Certified correlations of the spin-(½, 1, ½) XY branched chain

Each cell n ∈ ℤ has spins aₙ, bₙ and cₙ of lengths ½, 1 and ½ (ħ = 1), and

H = Σₙ [aˣₙcˣₙ + cˣₙaˣₙ₊₁ + 0.25 (aʸₙcʸₙ + cʸₙaʸₙ₊₁ + aˣₙbˣₙ) + 0.0625 aʸₙbʸₙ].

Bound the mean of O = (bᶻₙ)², averaged over n, in every ground state, and then other correlations.

Bounds, including those on probabilities, are rounded outwards (lower ones down, upper ones up). Widths and probabilities come from the printed bounds.

The spectrum of O runs from 0 to 1. A matrix-product state of bond dimension χ = 16 has energy at most U = −0.631702 per cell. A ground state of H is a trial state for H + tΣₙO, so if that operator's energy is at least L(t), then t⟨O⟩ ≥ L(t) − U.

For t = 0.25, that operator is the sum of the translates of

K = aˣ₂cˣ₂ + cˣ₁aˣ₂ + 0.25 aʸ₂cʸ₂ + 0.25 cʸ₁aʸ₂ + 0.25 aˣ₂bˣ₂ + 0.0625 aʸ₂bʸ₂ + 0.25 (bᶻ₂)².

The sectors of K begin at −0.565 for even parity under Π(−1)^(s − m) and −0.565 for odd. So ⟨O⟩ ≥ (−0.565 + 0.631702)/0.25 ≥ 0.266.

For t = −0.25, take

K = aˣ₂cˣ₂ + cˣ₁aˣ₂ + 0.25 aʸ₂cʸ₂ + 0.25 cʸ₁aʸ₂ + 0.25 aˣ₂bˣ₂ + 0.0625 aʸ₂bʸ₂ − 0.25 (bᶻ₂)².

The sectors of K begin at −0.8142 for even parity and −0.8142 for odd. So ⟨O⟩ ≤ (−0.815 + 0.631702)/(−0.25) ≤ 0.734.

Averaged over translations, any state's density matrix on the consecutive sites a₁, b₁, c₁, a₂, b₂, c₂, a₃ (written a₁…a₃) has equal marginals on its first and last four spins. Minimizing the energy over all such matrices, at round values of t picked with hindsight from the optimization below, gives:

t | L(t) | ⟨O⟩
−0.01 | −0.63680 | ≤ 0.510
−0.005 | −0.63423 | ≤ 0.506
−0.002 | −0.632714 | ≤ 0.506
0.002 | −0.630720 | ≥ 0.491
0.005 | −0.62925 | ≥ 0.490
0.01 | −0.62684 | ≥ 0.486

With t optimized for each side, and shown rounded, the interval closes as follows. Each row rests on separate certificates, which are not printed. Widths are fractions of the operator's spectral range.

best cluster tried of each length, by L(0) | L(0) | best t (lower, upper) | ⟨O⟩ | width | time
c₁…c₂ | −0.6359 | 0.0644, −0.064 | 0.367 to 0.630 | 26% | 0.05 s
c₁…a₃ | −0.6339 | 0.046, −0.045 | 0.390 to 0.606 | 22% | 0.08 s
a₁…c₂ | −0.63186 | 0.0116, −0.0116 | 0.471 to 0.525 | 5.4% | 0.5 s
a₁…a₃ | −0.631713 | 0.0032, −0.0032 | 0.491 to 0.505 | 1.4% | 3 s

Without any U, a₁…a₃ allows 0 to 1; with U = −0.62499 (χ = 1), 0.334 to 0.663.

The same method bounds other means. The last two columns, from the density matrix that gives L(0) and from the trial state, are uncertified.

operator | spectral range | proved on a₁…a₃ | width | at L(0) | trial state
aˣₙcˣₙ | 0.5 | −0.24756 to −0.24696 | 0.12% | −0.24727 | −0.24729
aʸₙcʸₙ | 0.5 | −0.0267 to −0.0237 | 0.60% | −0.0252 | −0.0251
aˣₙbˣₙ | 1 | −0.49514 to −0.49428 | 0.086% | −0.49472 | −0.49475
aʸₙbʸₙ | 1 | −0.0164 to −0.0120 | 0.44% | −0.0142 | −0.0142
(bᶻₙ)² | 1 | 0.491 to 0.505 | 1.4% | 0.498 | 0.498
aᶻₙbᶻₙ | 1 | −0.0161 to −0.0117 | 0.44% | −0.0139 | −0.0139
bˣₙcˣₙ | 1 | 0.49426 to 0.49512 | 0.086% | 0.49470 | 0.49474
bᶻₙcᶻₙ | 1 | −0.0030 to 0.0014 | 0.44% | −0.0008 | −0.0008
bʸₙcʸₙ | 1 | 0.00005 to 0.0045 | 0.45% | 0.0022 | 0.0022

These averages over n have consequences. The spin bₙ has z component 0 with mean probability 49.5 to 50.9%. The sign of ⟨bᶻₙcᶻₙ⟩ stays open.